The dipole moment μ_y of silanol from density matrices under an energy cap

Silanol, H₄OSi, has the SMILES O[SiH3], whose order numbers its heavy atoms. The conformer taken has these (x, y, z) in Å and their images under x → −x: O1 (0, −0.06, −1.27), Si2 (0, −0.16, 0.38), H on O1 (0, 0.81, −1.67), H on Si2 (−1.21, −0.90, 0.81), H on Si2 (0, 1.21, 0.95). Ĥ is the Coulomb Hamiltonian of 8 electrons (18 more are frozen) in 7 orbitals: 2a″² 9a′² 10a′² 3a″² of Hartree–Fock (RHF) in cc-pVDZ, and the span of their 3 most occupied MP2 natural virtuals. Its rounded integrals define a finite-basis problem, not the continuum one. Energies are in mEh, with totals counted from E(RHF) = −366.151 Eh. The Fock levels are 2a″ −549 (62% on O1), 9a′ −548 (62% on O1), 10a′ −471 (59% on H), 3a″ −450 (52% on H), 11a′ 508 (52% on Si2), 4a″ 791 and 12a′ 807. Percentages are uncertified weights of orbitals on atoms (all H together) and, below, of vectors in excitations i → a of the RHF determinant (only the largest are listed).

ψ is the lowest of 254 ¹A′ states (in Cs), and A is the dipole moment μ_y, Σqy over all charges q, about the centre of nuclear charge (in D). Operators are projected on these states. Enclose ⟨A⟩ in ψ by semidefinite programs over the 353 elements of the one- and two-electron density matrices, given the electron number N, the spin S and an upper bound U on the energy. Bounds are rounded outwards. Widths are taken from the printed bounds; other table entries, intermediate steps and diagnostics use unrounded values.

The one-electron matrix of A has the rounded eigenvalues −2.97, −0.73, −0.4, −0.21, 1, 3.23, 3.35, and the frozen electrons add −1.23. Filling the unrounded ones from either end with 4 pairs gives A₋ = −9.9 ≤ A ≤ A₊ = 13.6. Shell by shell, RHF gives −1.228 (frozen electrons) + 2×0.592 (2a″) + 2×0.913 (9a′) − 2×2.221 (10a′) + 2×2.065 (3a″) ≈ 1.47. Every state has ⟨O†O⟩ ≥ 0 for O ~ aa (D), a†a† (Q) and a†a (G), and ⟨O†O + OO†⟩ ≥ 0 for aaa (T1) and a†aa (T2). For O ~ a†a that keep its spin and spatial symmetry, the eigenstate ψ also obeys 9 Brillouin equations ⟨[Ĥ, O]⟩ = 0 (B) and, being the lowest, stability, ⟨[O†, [Ĥ, O]]⟩ ≥ 0 (St). So ⟨A⟩ lies between the extremes of A over all density matrices that pass these tests and have ⟨Ĥ⟩ ≤ U; no gap is needed. With U = −42.88, from full CI, verified dual solutions give these intervals, whose widths are in units of 0.00980, the distance from RHF's 1.47276 to the uncertified true 1.46296:
conditions | largest block | seconds | energy ≥ | ⟨A⟩ | width
D and occupations ≤ 2 | 16 | 0.23 | −3543 | [−8.0, 13.6] | 2200
DQ | 16 | 0.27 | −137 | [−0.1, 3.2] | 340
DQG | 25 | 0.70 | −45.5 | [1.22, 1.70] | 49
DQG + B | 25 | 0.66 | −45.5 | [1.41, 1.52] | 11
DQG + T1 + T2 | 172 | 20 | −42.963 | [1.421, 1.505] | 8.6
DQG + T1 + T2 + B | 172 | 22 | −42.963 | [1.456, 1.470] | 1.4

B removes 77% of the DQG width. It cannot raise the energy bound, since the relaxed set is closed under orbital rotations. T1 and T2 take the distance from that bound to U from 2.62 to 0.083, for which a square-root law predicts a width of 0.48×√(0.083/2.62) ≈ 0.085; it is 0.084. Keeping occupations between 0 and 2, DQG + B gives [1.40, 1.53] without D, [1.38, 1.62] without Q and [0.9, 2.4] without G.

On states of this N and S, with the squares O†O sorted by O's spin, the DQG certificates read, with rounded multipliers, A − 1.22 ⪰ 0.0453(U − Ĥ) + squares, whose mean in ψ includes 32% from singlet G, 30% from triplet G and 20% from singlet Q; and 1.70 − A ⪰ 0.0470(U − Ĥ) + squares, whose mean in ψ includes 34% from singlet G, 23% from triplet G and 23% from singlet Q. DQG's extreme one-electron density matrices (uncertified) differ most in:
element | of A | at the minimum | in ψ | at the maximum
10a′–12a′ | 0.97 | −0.040 | 0.003 | 0.043
10a′–11a′ | 0.73 | −0.041 | −0.004 | 0.040
3a″–4a″ | 0.81 | −0.034 | 0.007 | 0.038
2a″–4a″ | 0.6 | −0.034 | −0.011 | 0.005
The minimum has |⟨[Ĥ, O]⟩| = 84 for the rotation of 10a′ into 12a′, and a violated doublet T2 condition, led by a†(3a″) a(2a″) a(4a″). The maximum has |⟨[Ĥ, O]⟩| = 83 for the rotation of 10a′ into 12a′, and a violated doublet T2 condition, led by a†(3a″) a(2a″) a(4a″).

Looser caps give these intervals, beside the extremes over genuine states under the same cap:
cap U | all ¹A′ states (uncertified) | DQG | DQG + B | DQG + B + St
none | – | [−9.9, 13.6] | [−6.7, 12.0] | [−3.9, 8.2]
0 (RHF) | [0.5, 2.5] | [0.4, 2.6] | [1.21, 1.89] | [1.21, 1.89]
−42.1 (CISD) | [1.33, 1.59] | [1.18, 1.74] | [1.40, 1.53] | [1.40, 1.53]
−42.88 (full CI) | [1.452, 1.474] | [1.22, 1.70] | [1.41, 1.52] | [1.41, 1.52]

Under the RHF and CISD caps, DQG + B gives a narrower interval than perfect knowledge of which density matrices belong to states would. With no cap, B and St leave 51% of DQG's interval, and B alone 80%. The RHF value, 1.4728, is first excluded by DQG + T1 + T2 + B, and that proves that correlation in this space lowers ⟨A⟩ by 0.002 to 0.017 D. ⟨A⟩ is positive, as DQG is the first to prove.